Cutting tropolone into fragments: lower bounds in the Hubbard model

The molecule is C₇H₆O₂, with the SMILES O=C1C=CC=CC=C1O. Its nine heavy atoms, numbered in that order, have one π orbital each, and the nine bonds are 1–2–…–9 and 2–8. The Hamiltonian is H = −t Σ hᵢⱼ + Σ εᵢnᵢ + U Σ nᵢ↑nᵢ↓, where hᵢⱼ = Σσ (c†ᵢσ cⱼσ + h.c.) hops along a bond. Here t = 1 and U = 3, so energies are in units of t. The site energy εᵢ is −1 on oxygen 1, −3.5 on oxygen 9, and 0 elsewhere.

We bound E₀, the lowest energy of this finite lattice model with 10 π electrons, using interacting pieces of at most seven atoms.

Bounds are rounded outwards (lower ones down, upper ones up). Gaps and percentages come from the printed numbers.

From above, the best determinant found, which breaks spin symmetry with |n↑ − n↓| up to 0.62, gives −9.823 and a Lanczos vector of spin 0 over 15,876 determinants gives E₀ ≤ −10.822, with a hopping energy of −9.29. For a lower bound, put xᵢ = nᵢ − 1 and qᵢ = xᵢ²/2. Since Σxᵢ = 1, the on-site terms equal 3Σqᵢ − x₁ − 3.5x₉ − 3, and any multiple μ(Σxᵢ − 1) can be subtracted. If H is cut into pieces, E₀ is at least the sum of their lowest eigenvalues, each taken over all electron numbers N and spins S (Anderson's bound).

Start with the heptagons with linking pieces. A linking piece is a bond that those rings miss, with its neighbours if that makes at most six. Each term is shared equally among those of the three pieces that contain it. Here μ = 0, which leaves a constant of −3.

piece | how many | N, S | energy ≥
−h₁₂ − (1/2)h₂₃ − (1/3)h₂₈ + 3q₁ + q₂ + q₈ + (3/2)q₃ − x₁ | 1 | 4, 1 | −1.560
−(1/2)(h₂₃ + h₇₈) − (1/3)h₂₈ − (h₃₄ + h₄₅ + h₅₆ + h₆₇) + q₂ + q₈ + (3/2)(q₃ + q₇) + 3(q₄ + q₅ + q₆) | 1 | 6, 0 | −3.919
−(1/3)h₂₈ − (1/2)h₇₈ − h₈₉ + q₂ + q₈ + (3/2)q₇ + 3q₉ − (7/2)x₉ | 1 | 5, 1/2 | −3.029

So E₀ ≥ −3 − 1.560 − 3.919 − 3.029 = −11.508. The pieces' ground states disagree: ⟨h₂₈⟩ is 0.49 in {1, 2, 3, 8} but 1.16 in {2, 3, 4, 5, 6, 7, 8} (the trial state has 0.76), and ⟨q₈⟩ is 0.025 in {1, 2, 3, 8} but 0.209 in {2, 3, 4, 5, 6, 7, 8} (the trial state has 0.155). Moving a little of a term to the piece where it contributes the higher energy raises the sum.

The next table tunes the shares, then adds a free-electron piece that spans the whole graph (its minimum is −Σ|one-electron levels|), and then lets overlapping pieces trade terms Sᵢ·Sⱼ, xᵢxⱼ and longer hops that cancel in the sum. Each entry has its own tuned μ. A piece that lies inside a larger one is dropped.

pieces | how many | atoms in each | equal | tuned | free piece | trades | gap/hopping energy | seconds
bonds | 9 | 2 | −16.730 | −16.519 | −13.714 | −13.714 | 31% | 1.7
stars (an atom and its neighbours) | 7 | 3–4 | −12.493 | −11.801 | −11.800 | −11.745 | 9.9% | 3.5
connected triples | 11 | 3 | −13.127 | −12.406 | −12.247 | −12.167 | 14% | 5.0
heptagons with linking pieces | 3 | 4–7 | −11.485 | −11.031 | −11.031 | −10.977 | 1.7% | 100
connected sets of four | 14 | 4 | −12.852 | −11.632 | −11.632 | −11.273 | 4.9% | 12
bonds with all their neighbours | 7 | 4–6 | −12.383 | −11.513 | −11.513 | −11.140 | 3.4% | 11

For the heptagons with linking pieces, the three steps remove 68%, 0% and 8% of the equal shares' gap.

Here is a whole certificate on the heptagons with linking pieces, with the shares from the column “trades” rounded. Here μ = 0.17, which leaves a constant of −2.83. One piece is left with no terms. A piece's slack is its mean in the trial state less its bound.

piece | copies | N, S | energy ≥ | slack
−h₁₂ − 0.42h₂₃ − 0.43h₂₈ + 0.03h₃₈ + 3q₁ + 2.9q₂ + 0.05q₃ + 0.02q₈ − 1.17x₁ − 0.09x₂ + 0.03x₃ + 0.04x₈ + 0.12x₂x₃ + 0.13x₂x₈ − 0.03x₃x₈ + 0.12S₂·S₃ + 0.03S₂·S₈ + 0.05S₃·S₈ | 1 | 4, 0 | −1.429 | 0.053
−0.58h₂₃ − 0.1h₂₇ − 0.39h₂₈ − (h₃₄ + h₄₅ + h₅₆ + h₆₇) − 0.03h₃₈ − 0.68h₇₈ + 0.05q₂ + 2.95q₃ + 3(q₄ + q₅ + q₆) + 2.6q₇ + 1.11q₈ − 0.13x₂ − 0.2x₃ − 0.17(x₄ + x₅ + x₆) − 0.36x₇ − 0.3x₈ − 0.12x₂x₃ + 0.1x₂x₇ − 0.19x₂x₈ + 0.03x₃x₈ − 0.04x₇x₈ − 0.12S₂·S₃ − 0.06S₂·S₇ − 0.05S₃·S₈ + 0.07S₇·S₈ | 1 | 7, 1/2 | −3.939 | 0.057
0.1h₂₇ − 0.18h₂₈ − 0.32h₇₈ − h₈₉ + 0.05q₂ + 0.4q₇ + 1.87q₈ + 3q₉ + 0.05x₂ + 0.19x₇ + 0.09x₈ − 3.67x₉ − 0.1x₂x₇ + 0.06x₂x₈ + 0.04x₇x₈ + 0.06S₂·S₇ − 0.03S₂·S₈ − 0.07S₇·S₈ | 1 | 5, 1/2 | −2.798 | 0.063

So E₀ ≥ −2.83 − 1.429 − 3.939 − 2.798 = −10.996. The slacks add up to 0.173, which is this certificate's gap up to rounding, and 36% of that lies in the piece on {2, 7, 8, 9}. The best entry in the table of all the cuts gives −10.977 ≤ E₀ ≤ −10.822.